Seven quantum particles joined as a network of 13 bonds: bounds from springs

Seven distinguishable particles of mass 1 move in the three-dimensional continuum at zero total momentum. They are bonded along 12, 13, 14, 15, 23, 24, 25, 34, 35, 45, 46, 56, 67, and H = Σpᵢ²/2mᵢ + Σ_bonds v(r), with ħ = 1. Bound the ground-state energy E for v = ln r and v = r.

Bounds are rounded outwards (lower ones down, upper ones up), and the constants in their formulas in the safe direction. Percentages come from the printed numbers.

If the kinetic energy is at least Σap², with each p conjugate to its bond, then E is at least the sum of the lowest levels e(a) of ap² + v. The naive split divides each particle's 1/2m equally among its bonds. Any springs kr²/2 on the bonds give a split that wastes nothing: if their ground state has ⟨r²⟩ = (3/2)D on a bond, then a = kD²/2 and p = Σₗ⟨rₗ·r⟩pₗ/⟨r²⟩ (optimized Hall–Post). In the tables D, a and e are rounded down in turn, and sums count each bond of a row. For k = 1 the normal modes' z = ω² solve (z − 5)²(z − 6)(z³ − 10z² + 26z − 14) = 0, and are 0.727, 3.14, 5, 5, 6, 6.13, so Σω = ΣD ≈ 12.02.
bonds | naive a | D | a
12, 13, 23 | 1/8 + 1/8 = 1/4 | 0.894427 | 0.399999
14, 15, 24, 25, 34, 35 | 1/8 + 1/10 = 9/40 | 0.866557 | 0.375460
45 | 1/10 + 1/10 = 1/5 | 0.816496 | 0.333332
46, 56 | 1/10 + 1/6 = 4/15 | 1.000390 | 0.500390
67 | 1/6 + 1/2 = 2/3 | 1.322865 | 0.874985

For v = ln r, scaling gives e(a) ≥ 1.04433 + (ln a)/2. The best springs obey k ∝ 1/D, solved by iteration (0.09 s) and rounded.
bond | naive e | e at k = 1 | tuned k | D | a | e
12 (×3) | 0.3511 | 0.5861 | 0.91 | 0.93149 | 0.39479 | 0.5796
14 (×6) | 0.2985 | 0.5545 | 0.94 | 0.89964 | 0.38039 | 0.5610
45 | 0.2396 | 0.4950 | 1 | 0.84818 | 0.35970 | 0.5330
46 (×2) | 0.3834 | 0.6981 | 0.74 | 1.14621 | 0.48610 | 0.6836
67 | 0.8415 | 0.9775 | 0.43 | 1.97707 | 0.84039 | 0.9573
Summing over bonds gives E ≥ 4.6922 (naive), 7.9540 (k = 1) and 7.9623 (tuned k). Parabolas α + 0.619 kr²/2 that touch v lie above it, so envelope theory gives Σα + (3/2)Σω ≤ −2.3320 + 16.5176 × √0.619, and E ≤ 10.6635. A Gaussian with variances sD has ⟨H⟩ ≤ 4.1294/s + 6.5 ln s + 4.7139, so E ≤ 8.2651 at s = 0.635. Write it as exp(−ρ²/4s). Any function of this hyperradius ρ sees at most −0.91765∇² + 13 ln ρ − 13.705 in 18 dimensions, the operator that reproduces those terms, so E ≤ 8.2059.
Thus 7.9623 ≤ E ≤ 8.2059. Relative to ⟨T⟩ = 6.5, the three splits fall short by 54%, 3.9% and 3.7%, and the envelope misses by 38%. Tuning the springs closes 3% of the gap left at k = 1.

For v = r, scaling gives e(a) ≥ 2.3381 a^(1/3). The best springs obey k ∝ 1/√D, solved by iteration (0.07 s) and rounded.
bond | naive e | e at k = 1 | tuned k | D | a | e
12 (×3) | 1.472 | 1.72272 | 0.95 | 0.913823 | 0.396659 | 1.71791
14 (×6) | 1.422 | 1.68675 | 0.97 | 0.882606 | 0.377811 | 1.69026
45 | 1.367 | 1.62114 | 1 | 0.830454 | 0.344826 | 1.63956
46 (×2) | 1.504 | 1.85623 | 0.89 | 1.054444 | 0.494774 | 1.84926
67 | 2.042 | 2.23629 | 0.74 | 1.527689 | 0.863518 | 2.22648
Summing over bonds gives E ≥ 19.365 (naive), 22.85855 (k = 1) and 22.85985 (tuned k). Parabolas α + 0.864 kr²/2 that touch v lie above it, so envelope theory gives Σα + (3/2)Σω ≤ 8.069 + 17.369 × √0.864, and E ≤ 24.214. A Gaussian with variances sD has ⟨H⟩ ≤ 4.3422/s + 20.276 √s, so E ≤ 22.926 at s = 0.568. Functions of its hyperradius see at most −0.96494∇² + 4.8460 ρ in 18 dimensions, so E ≤ 22.912.
Thus 22.85985 ≤ E ≤ 22.912. Relative to the best upper bound, the three splits fall short by 15%, 0.23% and 0.23%, and the envelope misses by 5.7%. Tuning the springs closes 2% of the gap left at k = 1.